How a potential on C3 polarizes the rest of cyclopropenone

Cyclopropenone, C₃H₂O, is the planar ring C(O)–CH–CH, numbered 1 to 3 in that order, with O4 on C1. The ring atoms lie on a circle in the yz plane, with z pointing from its centre to C1 and numbers increasing from +z towards +y, and outside bonds are radial. Its bonds, and their symmetric copies, are C1–C2 = 1.44, C2–C3 = 1.35, C1–O4 = 1.20 and C–H = 1.09 Å. Ĥ is the Coulomb Hamiltonian of 4 π electrons (24 more are frozen) in 4 orbitals: π₁² π₂² of Hartree–Fock (RHF) in cc-pVDZ, and the 2 virtual π combinations closest to the STO-3G space. Its rounded integrals define a finite-basis problem, not the continuum one. Energies are in Eh, with totals counted from E(RHF) = −189.548 Eh. The Fock levels are π₁ −0.575 (38% on C1), π₂ −0.414 (42% on O4), π₃ 0.231 (50% each on C2 and C3) and π₄ 0.307 (62% on C1). Percentages are uncertified weights of orbitals on atoms and, below, of vectors in excitations i → a of the RHF determinant (only the largest are listed).

ψ is the lowest of 12 ¹A₁ states (in C₂v), with energy E₀. Let O_b be the number of π electrons on atom b, in Löwdin-orthogonalized projections of the valence STO-3G functions. Adding −εO_a to Ĥ, where a is C3, changes ⟨O_b⟩ by εR_b to first order. Bound R_b, first when b is O4. Bounds are rounded outwards. Widths are taken from the printed bounds; other table entries, intermediate steps and diagnostics use unrounded values.

As an exception, the self-response's ratio to the uncoupled one comes from the printed numbers. Its range is rounded outwards.

R_b = 2⟨f|K⁻¹|g⟩, where K = Ĥ − E₀, and f and g are the parts of O_aψ and O_bψ orthogonal to ψ. An untimed diagonalization, then verified, supplies ψ and the gap in K ⪰ Δ for each symmetry in which f has a part:
symmetry | states | lowest state | Δ | f consists of | ‖f‖ | ‖g‖ | ⟨f, g⟩
¹A₁ | 11 | 86% π₂ → π₄ | 0.448 | 65% π₂ → π₄ and 31% π₁ → π₄ | 0.2237 | 0.5587 | −0.03
¹B₂ | 8 | 61% π₂ → π₃ | 0.371 | 66% π₂ → π₃ and 32% π₁ → π₃ | 0.5497 | 0 | 0

For any x and y, with residuals r = f − Kx and s = g − Ky, J = ⟨f, y⟩ + ⟨x, s⟩ is off by ⟨r|K⁻¹|s⟩. As ‖2K⁻¹ − 1/Δ‖ ≤ 1/Δ, R_b lies in 2J + (⟨r, s⟩ ± ‖r‖‖s‖)/Δ, summed over symmetries (Barnsley–Robinson). With x = y = 0 this is (−0.03003 ± 0.2237×0.5587)/0.448 ≈ [−0.35, 0.22]. Taking x = f/ω, with f's mean excitation energy ω = 0.517 and 0.496, and y likewise, gives −0.1810 + (5.481×10⁻⁵ ± 0.04945×0.1330)/0.448 ≈ [−0.196, −0.166]. Later rows make J stationary in larger spaces: the span of O_cψ over all atoms c, or excitations of the determinant. Widths are relative to the uncertified R_b = −0.183.
x and y | dimension | ms | 2J | centre shift | ± | R_b | relative width | R_a
x = y = 0 | 0 | 0.7 | 0 | −0.067 | 0.279 | [−0.35, 0.22] | 311% | [0.00, 1.86]
x ∝ f, y ∝ g | 2 | 0.7 | −0.181 | 0.0001 | 0.0147 | [−0.196, −0.166] | 16% | [1.411, 1.474]
span of all O_cψ | 3 | 1 | −0.1801 | −0.0037 | 0.0094 | [−0.194, −0.174] | 11% | [1.414, 1.473]
singles | 4 | 0.9 | −0.139 | −0.047 | 0.093 | [−0.28, −0.09] | 104% | [1.31, 1.73]
up to doubles | 14 | 0.8 | −0.1783 | −0.0076 | 0.0113 | [−0.198, −0.174] | 13% | [1.40, 1.62]
up to triples | 18 | 0.8 | −0.18181 | −0.00341 | 0.00341 | [−0.1887, −0.1818] | 3.8% | [1.4518, 1.4535]

Pooling the symmetries, with one gap and total norms, would make the doubles' interval 10 times as wide.

For all atoms, beside the uncertified sum over uncoupled RHF orbitals:
b | bonds from C3 | ⟨f, g⟩ | uncoupled | x ∝ f, y ∝ g | span of all O_cψ | up to triples | first of all the trial spaces to fix the sign
C3 | 0 | 0.3522 | 1.405 | [1.411, 1.474] | [1.414, 1.473] | [1.4518, 1.4535] | x ∝ f, y ∝ g
C1 | 1 | −0.0701 | −0.189 | [−0.232, −0.207] | [−0.227, −0.208] | [−0.2182, −0.2144] | x ∝ f, y ∝ g
C2 | 1 | −0.2521 | −1.091 | [−1.075, −1.012] | [−1.072, −1.013] | [−1.0520, −1.0503] | x ∝ f, y ∝ g
O4 | 2 | −0.0300 | −0.124 | [−0.196, −0.166] | [−0.194, −0.174] | [−0.1887, −0.1818] | x ∝ f, y ∝ g

Alternation of the sign with the number of bonds provably fails at O4. By the best bounds on R_a, the self-response is 1.03 to 1.04 times the uncoupled one.